What an optimal P, Q and G certificate looks like

Example 1: chlorocarbene, in 6-31G

Chlorocarbene (CHCl, SMILES [CH]Cl). Its nuclei are fixed at these points, in Å:
C 0.178 1.133 0
Cl −0.014 −0.494 0
H −0.827 1.606 0
We keep 12 electrons in 18 localized RHF/6-31G orbitals, and freeze 12 core electrons. Filled in Hartree–Fock: 1 = sp(C), 2 = σ(C–Cl), 3 = σ(C–H), 4 = s(Cl), 5 = pz(Cl), 6 = p(Cl). Empty: 7 = pz(C), 8 = σ*(C–Cl), 9 = σ*(C–H). Outer (empty, and beyond the valence shells): 10–13 = s, px, py, pz on C; 14–17 = s, px, py, pz on Cl; 18 = s on H.

H is the Hamiltonian in these orbitals, defined by its integrals rounded to doubles, and E₀ is its lowest singlet energy, in this finite basis and not the continuum. Energies are in millihartree, measured from the Hartree–Fock energy, rounded to −497.73613 hartree. Hartree–Fock means the solution that our iterations reach, which need not be the lowest. Bounds are proved, rounding errors included, and other numbers are only computed. The bounds are rounded outwards, and the windows between them come from the printed numbers. A solve can stop short of its optimum, usually by under 0.1 millihartree, so two solves of the same program can differ slightly.

A lower bound L comes from a semidefinite program that writes H − L as a sum of squares, plus terms that vanish at this electron number and spin. The P, Q and G conditions supply the squares O†O in which O is a sum of terms a_p a_q (P), of terms a†_p a†_q (Q), or of terms a†_p a_q and a constant (G).

An upper bound comes from a trial state, for which we try two or more choices of orbitals and starting point, suggested by a rough solve of a larger program that also has squares of cubic operators, and keep the most promising. Apart from the bound, we compute the state's second-order perturbation correction, from a random sample of its terms if there are too many to sum.

A selected-CI trial state of about 1 million determinants in localized orbitals gives E₀ ≤ −139.1, and second-order perturbation theory would lower its energy by 0.06. P, Q and G give E₀ ≥ −181.9, so the window between the bounds is 42.8 wide.

Each condition splits into blocks by the spin of O. Singlet P has the terms b(p,q) = (a_p↑ a_q↓ + a_q↑ a_p↓)/√2 and b(p,p) = a_p↑ a_p↓, and singlet Q has their adjoints. Singlet G has e(p,q) = (a†_p↑ a_q↑ + a†_p↓ a_q↓)/√2. For a triplet block we show one spin component, which carries the weight of all three. Every term of G has its Hartree–Fock mean subtracted. A block's weight is the sum of its squared coefficients, its rank counts its orthogonal squares that weigh over 1 millihartree, and its slack is the mean of its squares in the trial state. The slacks add up to the window, apart from rounding. A spin multiplet of squares counts once in the rank, and in full in the weight.
block | rank | weight | slack
singlet P | 77 | 6700 | 3.92
triplet P | 53 | 12000 | 3.79
singlet Q | 16 | 2100 | 4.39
triplet Q | 4 | 590 | 1.60
singlet G | 79 | 15000 | 20.78
triplet G | 48 | 6700 | 8.22

Let Z be a block's Gram matrix, so that its squares sum to Σ Z_AB A†B over its terms A and B. A term's weight is Z_AA. Completing the square on A splits off Z_AA O†O, with O = Σ_B (Z_AB/Z_AA) B. The bound is tight only if O nearly annihilates the ground state. If Hartree–Fock dominates that state, O is built mostly of terms that annihilate Hartree–Fock, and uses the other terms X to cancel what correlation leaves. If X is nearly orthogonal to the rest of those, its best coefficient is about −Σ_B c_B ⟨X†B⟩/⟨X†X⟩, where the c_B are the coefficients of the terms that annihilate Hartree–Fock. Below, means are in the trial state, in thousandths.

Singlet P. Here are some of its heaviest terms.
term | orbitals | weight
b(18,18) | outer s(H) | 350
b(18,9) | outer s(H) and σ*(C–H) | 280
b(13,13) | outer pz(C) | 220
b(13,10) | outer pz(C) and outer s(C) | 220
b(11,10) | outer px(C) and outer s(C) | 180
b(12,12) | outer py(C) | 180
b(10,10) | outer s(C) | 180
b(12,10) | outer py(C) and outer s(C) | 170

Complete the square on b(18,18). The largest term of O that doesn't annihilate Hartree–Fock is X = b(3,3), for σ(C–H), with ⟨X†X⟩ = 980. The largest that do are these.
term B | orbitals | coefficient | ⟨B†B⟩ | ⟨X†B⟩
b(18,18) | outer s(H) | 1.00 | 0.79 | −26
b(18,9) | outer s(H) and σ*(C–H) | 0.40 | 0.13 | −9
b(9,9) | σ*(C–H) | 0.33 | 9.2 | −86
b(18,3) | outer s(H) and σ(C–H) | −0.28 | 0.77 | 7
b(9,3) | σ*(C–H) and σ(C–H) | −0.27 | 6.6 | −10
b(10,3) | outer s(C) and σ(C–H) | −0.07 | 2.7 | −2
These suggest −(−1.00·26 − 0.40·9 − 0.33·86 − 0.28·7 + 0.27·10 + 0.07·2)/980 = 0.058 for the coefficient of X, and the certificate has 0.075.
With only the terms that annihilate Hartree–Fock, ⟨O†O⟩ would be 3.9. With all its terms it is 0.41.

Complete the square on b(13,13). The largest term of O that doesn't annihilate Hartree–Fock is X = b(1,1), for sp(C), with ⟨X†X⟩ = 951. The largest that do are these.
term B | orbitals | coefficient | ⟨B†B⟩ | ⟨X†B⟩
b(13,13) | outer pz(C) | 1.00 | 0.080 | −2
b(10,10) | outer s(C) | 0.28 | 0.57 | −22
b(13,7) | outer pz(C) and pz(C) | −0.26 | 0.71 | 0
b(7,7) | pz(C) | 0.22 | 34.9 | −157
b(12,12) | outer py(C) | 0.12 | 0.37 | −14
These suggest −(−1.00·2 − 0.28·22 − 0.22·157 − 0.12·14)/951 = 0.047 for the coefficient of X, and the certificate has 0.061.
With only the terms that annihilate Hartree–Fock, ⟨O†O⟩ would be 3.4. With all its terms it is 0.60.

Triplet P. Here are some of its heaviest terms.
term | orbitals | weight
a18↑ a3↑ | outer s(H) and σ(C–H) | 1000
a10↑ a1↑ | outer s(C) and sp(C) | 610
a11↑ a1↑ | outer px(C) and sp(C) | 610
a15↑ a6↑ | outer px(Cl) and p(Cl) | 500
a12↑ a1↑ | outer py(C) and sp(C) | 460
a17↑ a5↑ | outer pz(Cl) and pz(Cl) | 420
a9↑ a3↑ | σ*(C–H) and σ(C–H) | 420
a13↑ a1↑ | outer pz(C) and sp(C) | 390

Complete the square on a18↑ a3↑. Its largest terms are these.
term B | orbitals | coefficient | ⟨B†B⟩
a18↑ a3↑ | outer s(H) and σ(C–H) | 1.00 | 0.16
a9↑ a3↑ | σ*(C–H) and σ(C–H) | 0.47 | 2.9
a18↑ a1↑ | outer s(H) and sp(C) | −0.19 | 1.2
a18↑ a6↑ | outer s(H) and p(Cl) | 0.17 | 1.3
a18↑ a2↑ | outer s(H) and σ(C–Cl) | −0.12 | 1.3
a18↑ a9↑ | outer s(H) and σ*(C–H) | −0.08 | 0.034
a12↑ a3↑ | outer py(C) and σ(C–H) | −0.07 | 1.6
With only the terms that annihilate Hartree–Fock, ⟨O†O⟩ would be 0.25. With all its terms it is 0.24.

Complete the square on a15↑ a6↑. Its largest terms are these.
term B | orbitals | coefficient | ⟨B†B⟩
a15↑ a6↑ | outer px(Cl) and p(Cl) | 1.00 | 0.52
a14↑ a4↑ | outer s(Cl) and s(Cl) | 0.49 | 1.2
a17↑ a5↑ | outer pz(Cl) and pz(Cl) | 0.33 | 0.54
a16↑ a4↑ | outer py(Cl) and s(Cl) | −0.30 | 1.3
a16↑ a2↑ | outer py(Cl) and σ(C–Cl) | 0.13 | 1.1
a8↑ a2↑ | σ*(C–Cl) and σ(C–Cl) | 0.12 | 6.7
With only the terms that annihilate Hartree–Fock, ⟨O†O⟩ would be 0.38. With all its terms it is 0.36.

Singlet Q. Here are some of its heaviest terms.
term | orbitals | weight
b(4,4)† | s(Cl) | 360
b(3,3)† | σ(C–H) | 200
b(1,1)† | sp(C) | 190
b(6,4)† | p(Cl) and s(Cl) | 170
b(5,4)† | pz(Cl) and s(Cl) | 160
b(2,2)† | σ(C–Cl) | 150
b(5,5)† | pz(Cl) | 140
b(6,6)† | p(Cl) | 140

Complete the square on b(4,4)†. The largest term of O that doesn't annihilate Hartree–Fock is X = b(8,8)†, for σ*(C–Cl), with ⟨X†X⟩ = 971. The largest that do are these.
term B | orbitals | coefficient | ⟨B†B⟩ | ⟨X†B⟩
b(4,4)† | s(Cl) | 1.00 | 1.9 | −20
b(6,6)† | p(Cl) | 0.27 | 2.2 | −13
b(5,5)† | pz(Cl) | 0.26 | 6.4 | −13
b(14,4)† | outer s(Cl) and s(Cl) | −0.16 | 6.9 | 0
b(2,2)† | σ(C–Cl) | 0.14 | 5.6 | −66
These suggest −(−1.00·20 − 0.27·13 − 0.26·13 − 0.14·66)/971 = 0.037 for the coefficient of X, and the certificate has 0.057.
With only the terms that annihilate Hartree–Fock, ⟨O†O⟩ would be 4.5. With all its terms it is 2.2.

Triplet Q. Here are some of its heaviest terms.
term | orbitals | weight
a†8↑ a†2↑ | σ*(C–Cl) and σ(C–Cl) | 250
a†7↑ a†5↑ | pz(C) and pz(Cl) | 110
a†7↑ a†2↑ | pz(C) and σ(C–Cl) | 43
a†9↑ a†3↑ | σ*(C–H) and σ(C–H) | 33
a†6↑ a†5↑ | p(Cl) and pz(Cl) | 23
a†8↑ a†5↑ | σ*(C–Cl) and pz(Cl) | 22
a†7↑ a†3↑ | pz(C) and σ(C–H) | 10

Complete the square on a†8↑ a†2↑. The largest term of O that doesn't annihilate Hartree–Fock is X = a†17↑ a†7↑, for outer pz(Cl) and pz(C), with ⟨X†X⟩ = 949. The largest that do are these.
term B | orbitals | coefficient | ⟨B†B⟩ | ⟨X†B⟩
a†8↑ a†2↑ | σ*(C–Cl) and σ(C–Cl) | 1.00 | 3.3 | 0
a†7↑ a†5↑ | pz(C) and pz(Cl) | 0.44 | 4.9 | −4
a†9↑ a†3↑ | σ*(C–H) and σ(C–H) | 0.34 | 4.3 | 0
a†15↑ a†6↑ | outer px(Cl) and p(Cl) | 0.18 | 3.2 | 0
a†16↑ a†2↑ | outer py(Cl) and σ(C–Cl) | 0.15 | 14.2 | 0
These suggest −(−0.44·4)/949 = 0.002 for the coefficient of X, and the certificate has 0.009.
With only the terms that annihilate Hartree–Fock, ⟨O†O⟩ would be 3.7. With all its terms it is 3.6.

Singlet G. Here are some of its heaviest terms.
term | orbitals | weight
e(3,18) | outer s(H) → σ(C–H) | 590
e(2,8) | σ*(C–Cl) → σ(C–Cl) | 550
e(3,9) | σ*(C–H) → σ(C–H) | 530
e(6,15) | outer px(Cl) → p(Cl) | 410
e(4,14) | outer s(Cl) → s(Cl) | 380
e(1,10) | outer s(C) → sp(C) | 360
e(1,11) | outer px(C) → sp(C) | 320
e(5,17) | outer pz(Cl) → pz(Cl) | 320

Complete the square on e(3,18). The largest term of O that doesn't annihilate Hartree–Fock is X = e(9,3), for σ(C–H) → σ*(C–H), with ⟨X†X⟩ = 984. The largest that do are these.
term B | orbitals | coefficient | ⟨B†B⟩ | ⟨X†B⟩
e(3,18) | outer s(H) → σ(C–H) | 1.00 | 1.5 | −6
e(3,9) | σ*(C–H) → σ(C–H) | 0.33 | 12.4 | −86
e(3,3) | σ(C–H) | −0.18 | 24.7 | 6
e(9,9) | σ*(C–H) | −0.15 | 22.6 | −6
e(1,18) | outer s(H) → sp(C) | −0.14 | 0.24 | −6
e(9,18) | outer s(H) → σ*(C–H) | −0.13 | 1.4 | 4
e(6,18) | outer s(H) → p(Cl) | 0.12 | 0.045 | 1
e(1,9) | σ*(C–H) → sp(C) | −0.12 | 2.9 | 19
These suggest −(−1.00·6 − 0.33·86 − 0.18·6 + 0.15·6 + 0.14·6 − 0.13·4 + 0.12·1 − 0.12·19)/984 = 0.037 for the coefficient of X, and the certificate has 0.041.
With only the terms that annihilate Hartree–Fock, ⟨O†O⟩ would be 3.4. With all its terms it is 0.39.

Complete the square on e(1,11). The largest term of O that doesn't annihilate Hartree–Fock is X = e(8,2), for σ(C–Cl) → σ*(C–Cl), with ⟨X†X⟩ = 984. The largest that do are these.
term B | orbitals | coefficient | ⟨B†B⟩ | ⟨X†B⟩
e(1,11) | outer px(C) → sp(C) | 1.00 | 4.6 | 29
e(1,10) | outer s(C) → sp(C) | 0.87 | 4.0 | 23
e(7,13) | outer pz(C) → pz(C) | 0.43 | 1.2 | 2
e(2,8) | σ*(C–Cl) → σ(C–Cl) | −0.32 | 18.0 | −66
e(2,12) | outer py(C) → σ(C–Cl) | −0.29 | 1.4 | −8
e(3,11) | outer px(C) → σ(C–H) | −0.26 | 1.5 | −18
These suggest −(1.00·29 + 0.87·23 + 0.43·2 + 0.32·66 + 0.29·8 + 0.26·18)/984 = −0.079 for the coefficient of X, and the certificate has −0.110.
With only the terms that annihilate Hartree–Fock, ⟨O†O⟩ would be 45.1. With all its terms it is 2.3.

Triplet G. Here are some of its heaviest terms.
term | orbitals | weight
a†3↓ a18↑ | outer s(H) → σ(C–H) | 510
a†3↓ a9↑ | σ*(C–H) → σ(C–H) | 280
a†4↓ a4↑ | s(Cl) | 220
a†2↓ a8↑ | σ*(C–Cl) → σ(C–Cl) | 180
a†3↓ a3↑ | σ(C–H) | 150
a†6↓ a15↑ | outer px(Cl) → p(Cl) | 150
a†2↓ a12↑ | outer py(C) → σ(C–Cl) | 130
a†1↓ a11↑ | outer px(C) → sp(C) | 120

Complete the square on a†3↓ a18↑. The largest term of O that doesn't annihilate Hartree–Fock is X = a†9↓ a3↑, for σ(C–H) → σ*(C–H), with ⟨X†X⟩ = 980. The largest that do are these.
term B | orbitals | coefficient | ⟨B†B⟩ | ⟨X†B⟩
a†3↓ a18↑ | outer s(H) → σ(C–H) | 1.00 | 0.91 | 6
a†3↓ a9↑ | σ*(C–H) → σ(C–H) | 0.39 | 8.6 | 86
a†1↓ a18↑ | outer s(H) → sp(C) | −0.17 | 0.15 | −2
a†3↓ a11↑ | outer px(C) → σ(C–H) | −0.12 | 0.64 | 8
a†3↓ a3↑ | σ(C–H) | 0.11 | 4.9 | 7
a†18↓ a18↑ | outer s(H) | −0.11 | 0.58 | 0
These suggest −(1.00·6 + 0.39·86 + 0.17·2 − 0.12·8 + 0.11·7)/980 = −0.040 for the coefficient of X, and the certificate has −0.049.
With only the terms that annihilate Hartree–Fock, ⟨O†O⟩ would be 2.9. With all its terms it is 0.23.

Complete the square on a†2↓ a8↑. The largest term of O that doesn't annihilate Hartree–Fock is X = a†8↓ a2↑, for σ(C–Cl) → σ*(C–Cl), with ⟨X†X⟩ = 972. The largest that do are these.
term B | orbitals | coefficient | ⟨B†B⟩ | ⟨X†B⟩
a†2↓ a8↑ | σ*(C–Cl) → σ(C–Cl) | 1.00 | 6.1 | 66
a†3↓ a9↑ | σ*(C–H) → σ(C–H) | 0.39 | 8.6 | 9
a†6↓ a15↑ | outer px(Cl) → p(Cl) | 0.35 | 1.8 | 8
a†2↓ a16↑ | outer py(Cl) → σ(C–Cl) | 0.34 | 0.35 | 8
a†2↓ a12↑ | outer py(C) → σ(C–Cl) | 0.32 | 0.26 | 8
a†5↓ a17↑ | outer pz(Cl) → pz(Cl) | 0.30 | 1.6 | 6
a†5↓ a7↑ | pz(C) → pz(Cl) | 0.27 | 5.1 | 10
These suggest −(1.00·66 + 0.39·9 + 0.35·8 + 0.34·8 + 0.32·8 + 0.30·6 + 0.27·10)/972 = −0.084 for the coefficient of X, and the certificate has −0.118.
With only the terms that annihilate Hartree–Fock, ⟨O†O⟩ would be 15.7. With all its terms it is 3.3.

Example 2: chlorocarbene with its C–H bond stretched to 2.00 Å, in cc-pVDZ

The definitions and methods carry over from above, with every symbol now referring to this example.

Chlorocarbene (CHCl, SMILES [CH]Cl), with its C–H bond stretched from 1.11 to 2.00 Å. Its nuclei are fixed at these points, in Å:
C 0.211 1.117 0
Cl 0.019 −0.51 0
H −1.599 1.968 0
We keep 12 electrons in 31 localized RHF/cc-pVDZ orbitals, and freeze 12 core electrons. Filled in Hartree–Fock: 1 = s(C), 2 = σ(C–Cl), 3 = σ(C–H), 4 = s(Cl), 5 = pz(Cl), 6 = p(Cl). Empty: 7 = pz(C), 8 = σ*(C–Cl), 9 = σ*(C–H). Outer (empty, and beyond the valence shells): 10–18 = s, px, py, pz, dxy, dyz, dz², dxz, dx²−y² on C; 19–27 = s, px, py, pz, dxy, dyz, dz², dxz, dx²−y² on Cl; 28–31 = s, px, py, pz on H.

Energies are in millihartree, measured from the Hartree–Fock energy, rounded to −497.69493 hartree.

A selected-CI trial state of about 1 million determinants in localized orbitals gives E₀ ≤ −325.3, and second-order perturbation theory would lower its energy by 2.9. P, Q and G give E₀ ≥ −433.3, so the window between the bounds is 108.0 wide.

block | rank | weight | slack
singlet P | 324 | 33000 | 18.23
triplet P | 254 | 65000 | 11.87
singlet Q | 15 | 1400 | 7.55
triplet Q | 1 | 62 | 0.73
singlet G | 149 | 38000 | 49.49
triplet G | 92 | 17000 | 20.09

Singlet P. Here are some of its heaviest terms.
term | orbitals | weight
b(31,31) | outer pz(H) | 890
b(30,30) | outer py(H) | 790
b(31,30) | outer pz(H) and outer py(H) | 730
b(29,29) | outer px(H) | 710
b(30,29) | outer py(H) and outer px(H) | 660
b(31,29) | outer pz(H) and outer px(H) | 640
b(29,28) | outer px(H) and outer s(H) | 420
b(28,28) | outer s(H) | 380

Complete the square on b(31,31). The largest term of O that doesn't annihilate Hartree–Fock is X = b(3,3), for σ(C–H), with ⟨X†X⟩ = 866. The largest that do are these.
term B | orbitals | coefficient | ⟨B†B⟩ | ⟨X†B⟩
b(31,31) | outer pz(H) | 1.00 | 0.19 | −12
b(28,3) | outer s(H) and σ(C–H) | −0.24 | 2.2 | −38
b(28,9) | outer s(H) and σ*(C–H) | 0.20 | 0.27 | −2
b(28,28) | outer s(H) | 0.15 | 0.33 | −16
b(30,30) | outer py(H) | 0.12 | 0.19 | −12
b(9,3) | σ*(C–H) and σ(C–H) | −0.11 | 21.8 | 41
These suggest −(−1.00·12 + 0.24·38 − 0.20·2 − 0.15·16 − 0.12·12 − 0.11·41)/866 = 0.013 for the coefficient of X, and the certificate has 0.049.
With only the terms that annihilate Hartree–Fock, ⟨O†O⟩ would be 2.0. With all its terms it is 0.03.

Complete the square on b(31,30). Its largest terms are these.
term B | orbitals | coefficient | ⟨B†B⟩
b(31,30) | outer pz(H) and outer py(H) | 1.00 | under 0.001
b(31,9) | outer pz(H) and σ*(C–H) | −0.05 | 0.0089
b(31,29) | outer pz(H) and outer px(H) | 0.04 | under 0.001
b(31,8) | outer pz(H) and σ*(C–Cl) | −0.03 | 0.0049
b(30,7) | outer py(H) and pz(C) | 0.03 | 0.013
With only the terms that annihilate Hartree–Fock, ⟨O†O⟩ would be 0.00. With all its terms it is 0.00.

Triplet P. Here are some of its heaviest terms.
term | orbitals | weight
a31↑ a3↑ | outer pz(H) and σ(C–H) | 1800
a30↑ a3↑ | outer py(H) and σ(C–H) | 1800
a29↑ a3↑ | outer px(H) and σ(C–H) | 1800
a30↑ a29↑ | outer py(H) and outer px(H) | 1400
a31↑ a29↑ | outer pz(H) and outer px(H) | 1400
a31↑ a30↑ | outer pz(H) and outer py(H) | 1400
a31↑ a28↑ | outer pz(H) and outer s(H) | 1300
a29↑ a28↑ | outer px(H) and outer s(H) | 1300

Complete the square on a31↑ a3↑. Its largest terms are these.
term B | orbitals | coefficient | ⟨B†B⟩
a31↑ a3↑ | outer pz(H) and σ(C–H) | 1.00 | 0.012
a31↑ a9↑ | outer pz(H) and σ*(C–H) | −0.65 | 0.0036
a31↑ a28↑ | outer pz(H) and outer s(H) | −0.33 | under 0.001
a31↑ a6↑ | outer pz(H) and p(Cl) | 0.15 | 0.25
a31↑ a11↑ | outer pz(H) and outer px(C) | 0.08 | under 0.001
a31↑ a10↑ | outer pz(H) and outer s(C) | −0.05 | 0.0012
a31↑ a23↑ | outer pz(H) and outer dxy(Cl) | 0.04 | 0.0011
a29↑ a7↑ | outer px(H) and pz(C) | 0.04 | 0.021
With only the terms that annihilate Hartree–Fock, ⟨O†O⟩ would be 0.00. With all its terms it is 0.00.

Complete the square on a30↑ a3↑. Its largest terms are these.
term B | orbitals | coefficient | ⟨B†B⟩
a30↑ a3↑ | outer py(H) and σ(C–H) | 1.00 | 0.025
a30↑ a9↑ | outer py(H) and σ*(C–H) | −0.63 | 0.012
a30↑ a28↑ | outer py(H) and outer s(H) | −0.30 | under 0.001
a30↑ a6↑ | outer py(H) and p(Cl) | 0.15 | 0.30
a30↑ a11↑ | outer py(H) and outer px(C) | 0.08 | under 0.001
a29↑ a9↑ | outer px(H) and σ*(C–H) | −0.08 | 0.065
With only the terms that annihilate Hartree–Fock, ⟨O†O⟩ would be 0.01. With all its terms it is 0.01.

Singlet Q. Here are some of its heaviest terms.
term | orbitals | weight
b(4,4)† | s(Cl) | 230
b(2,2)† | σ(C–Cl) | 170
b(6,4)† | p(Cl) and s(Cl) | 130
b(1,1)† | s(C) | 120
b(6,6)† | p(Cl) | 110
b(5,4)† | pz(Cl) and s(Cl) | 100
b(5,5)† | pz(Cl) | 100
b(5,2)† | pz(Cl) and σ(C–Cl) | 73

Complete the square on b(4,4)†. The largest term of O that doesn't annihilate Hartree–Fock is X = b(26,26)†, for outer dxz(Cl), with ⟨X†X⟩ = 989. The largest that do are these.
term B | orbitals | coefficient | ⟨B†B⟩ | ⟨X†B⟩
b(4,4)† | s(Cl) | 1.00 | 5.0 | −15
b(6,6)† | p(Cl) | 0.31 | 7.8 | −34
b(5,5)† | pz(Cl) | 0.28 | 10.7 | −28
b(2,2)† | σ(C–Cl) | 0.15 | 7.1 | −3
b(4,2)† | s(Cl) and σ(C–Cl) | 0.11 | 2.4 | −5
b(8,2)† | σ*(C–Cl) and σ(C–Cl) | −0.10 | 22.8 | 0
b(7,5)† | pz(C) and pz(Cl) | −0.09 | 34.5 | −1
These suggest −(−1.00·15 − 0.31·34 − 0.28·28 − 0.15·3 − 0.11·5 + 0.09·1)/989 = 0.035 for the coefficient of X, and the certificate has 0.070.
With only the terms that annihilate Hartree–Fock, ⟨O†O⟩ would be 12.5. With all its terms it is 7.1.

Triplet Q. Here are some of its heaviest terms.
term | orbitals | weight
a†7↑ a†5↑ | pz(C) and pz(Cl) | 38

Complete the square on a†7↑ a†5↑. The largest term of O that doesn't annihilate Hartree–Fock is X = a†22↑ a†7↑, for outer pz(Cl) and pz(C), with ⟨X†X⟩ = 958. The largest that do are these.
term B | orbitals | coefficient | ⟨B†B⟩ | ⟨X†B⟩
a†7↑ a†5↑ | pz(C) and pz(Cl) | 1.00 | 15.9 | −6
a†8↑ a†2↑ | σ*(C–Cl) and σ(C–Cl) | 0.48 | 10.4 | 0
a†9↑ a†6↑ | σ*(C–H) and p(Cl) | −0.37 | 15.7 | 0
a†9↑ a†3↑ | σ*(C–H) and σ(C–H) | 0.24 | 10.4 | 0
a†6↑ a†3↑ | p(Cl) and σ(C–H) | 0.17 | 2.2 | 0
a†4↑ a†1↑ | s(Cl) and s(C) | −0.14 | 0.58 | −1
These suggest −(−1.00·6 + 0.14·1)/958 = 0.006 for the coefficient of X, and the certificate has 0.015.
With only the terms that annihilate Hartree–Fock, ⟨O†O⟩ would be 19.3. With all its terms it is 19.2.

Singlet G. Here are some of its heaviest terms.
term | orbitals | weight
e(3,31) | outer pz(H) → σ(C–H) | 840
e(3,30) | outer py(H) → σ(C–H) | 800
e(3,29) | outer px(H) → σ(C–H) | 740
e(4,19) | outer s(Cl) → s(Cl) | 510
e(1,10) | outer s(C) → s(C) | 490
e(2,8) | σ*(C–Cl) → σ(C–Cl) | 450
e(9,31) | outer pz(H) → σ*(C–H) | 440
e(9,30) | outer py(H) → σ*(C–H) | 430

Complete the square on e(3,31). The largest term of O that doesn't annihilate Hartree–Fock is X = e(31,3), for σ(C–H) → outer pz(H), with ⟨X†X⟩ = 884. The largest that do are these.
term B | orbitals | coefficient | ⟨B†B⟩ | ⟨X†B⟩
e(3,31) | outer pz(H) → σ(C–H) | 1.00 | 0.27 | −12
e(9,31) | outer pz(H) → σ*(C–H) | −0.68 | 0.26 | 0
e(28,31) | outer pz(H) → outer s(H) | −0.37 | 0.26 | 0
e(31,28) | outer s(H) → outer pz(H) | 0.25 | 1.7 | −27
e(6,31) | outer pz(H) → p(Cl) | 0.13 | 0.013 | −2
These suggest −(−1.00·12 − 0.25·27 − 0.13·2)/884 = 0.022 for the coefficient of X, and the certificate has 0.025.
With only the terms that annihilate Hartree–Fock, ⟨O†O⟩ would be 0.69. With all its terms it is 0.10.

Complete the square on e(1,10). The largest term of O that doesn't annihilate Hartree–Fock is X = e(9,3), for σ(C–H) → σ*(C–H), with ⟨X†X⟩ = 870. The largest that do are these.
term B | orbitals | coefficient | ⟨B†B⟩ | ⟨X†B⟩
e(1,10) | outer s(C) → s(C) | 1.00 | 5.4 | 31
e(7,13) | outer pz(C) → pz(C) | 0.50 | 1.0 | 2
e(9,11) | outer px(C) → σ*(C–H) | −0.36 | 3.8 | 19
e(1,12) | outer py(C) → s(C) | 0.36 | 1.6 | 21
e(3,11) | outer px(C) → σ(C–H) | −0.35 | 3.6 | 8
These suggest −(1.00·31 + 0.50·2 − 0.36·19 + 0.36·21 − 0.35·8)/870 = −0.034 for the coefficient of X, and the certificate has −0.130.
With only the terms that annihilate Hartree–Fock, ⟨O†O⟩ would be 39.4. With all its terms it is 2.7.

Triplet G. Here are some of its heaviest terms.
term | orbitals | weight
a†3↓ a29↑ | outer px(H) → σ(C–H) | 460
a†1↓ a18↑ | outer dx²−y²(C) → s(C) | 360
a†3↓ a30↑ | outer py(H) → σ(C–H) | 360
a†3↓ a31↑ | outer pz(H) → σ(C–H) | 310
a†1↓ a14↑ | outer dxy(C) → s(C) | 280
a†1↓ a16↑ | outer dz²(C) → s(C) | 270
a†1↓ a17↑ | outer dxz(C) → s(C) | 260
a†31↓ a31↑ | outer pz(H) | 260

Complete the square on a†3↓ a29↑. The largest term of O that doesn't annihilate Hartree–Fock is X = a†29↓ a3↑, for σ(C–H) → outer px(H), with ⟨X†X⟩ = 884. The largest that do are these.
term B | orbitals | coefficient | ⟨B†B⟩ | ⟨X†B⟩
a†3↓ a29↑ | outer px(H) → σ(C–H) | 1.00 | 0.37 | 12
a†1↓ a29↑ | outer px(H) → s(C) | 0.16 | 0.046 | 1
a†3↓ a30↑ | outer py(H) → σ(C–H) | −0.14 | 0.26 | 0
a†7↓ a31↑ | outer pz(H) → pz(C) | 0.12 | 0.23 | 0
a†31↓ a31↑ | outer pz(H) | 0.11 | 0.065 | 0
a†5↓ a31↑ | outer pz(H) → pz(Cl) | 0.10 | 0.0097 | 0
a†3↓ a11↑ | outer px(C) → σ(C–H) | 0.09 | 0.77 | −2
These suggest −(1.00·12 + 0.16·1 − 0.09·2)/884 = −0.014 for the coefficient of X, and the certificate has −0.015.
With only the terms that annihilate Hartree–Fock, ⟨O†O⟩ would be 0.49. With all its terms it is 0.08.

Complete the square on a†31↓ a31↑. The largest term of O that doesn't annihilate Hartree–Fock is X = a†9↓ a3↑, for σ(C–H) → σ*(C–H), with ⟨X†X⟩ = 865. The largest that do are these.
term B | orbitals | coefficient | ⟨B†B⟩
a†31↓ a31↑ | outer pz(H) | 1.00 | 0.065
a†30↓ a30↑ | outer py(H) | 0.52 | 0.13
a†17↓ a31↑ | outer pz(H) → outer dxz(C) | −0.28 | 0.25
a†13↓ a31↑ | outer pz(H) → outer pz(C) | 0.28 | 0.25
a†29↓ a29↑ | outer px(H) | 0.26 | 0.38
a†7↓ a31↑ | outer pz(H) → pz(C) | 0.25 | 0.23
None of these overlaps much with X, whose coefficient is 0.029.
With only the terms that annihilate Hartree–Fock, ⟨O†O⟩ would be 1.8. With all its terms it is 0.88.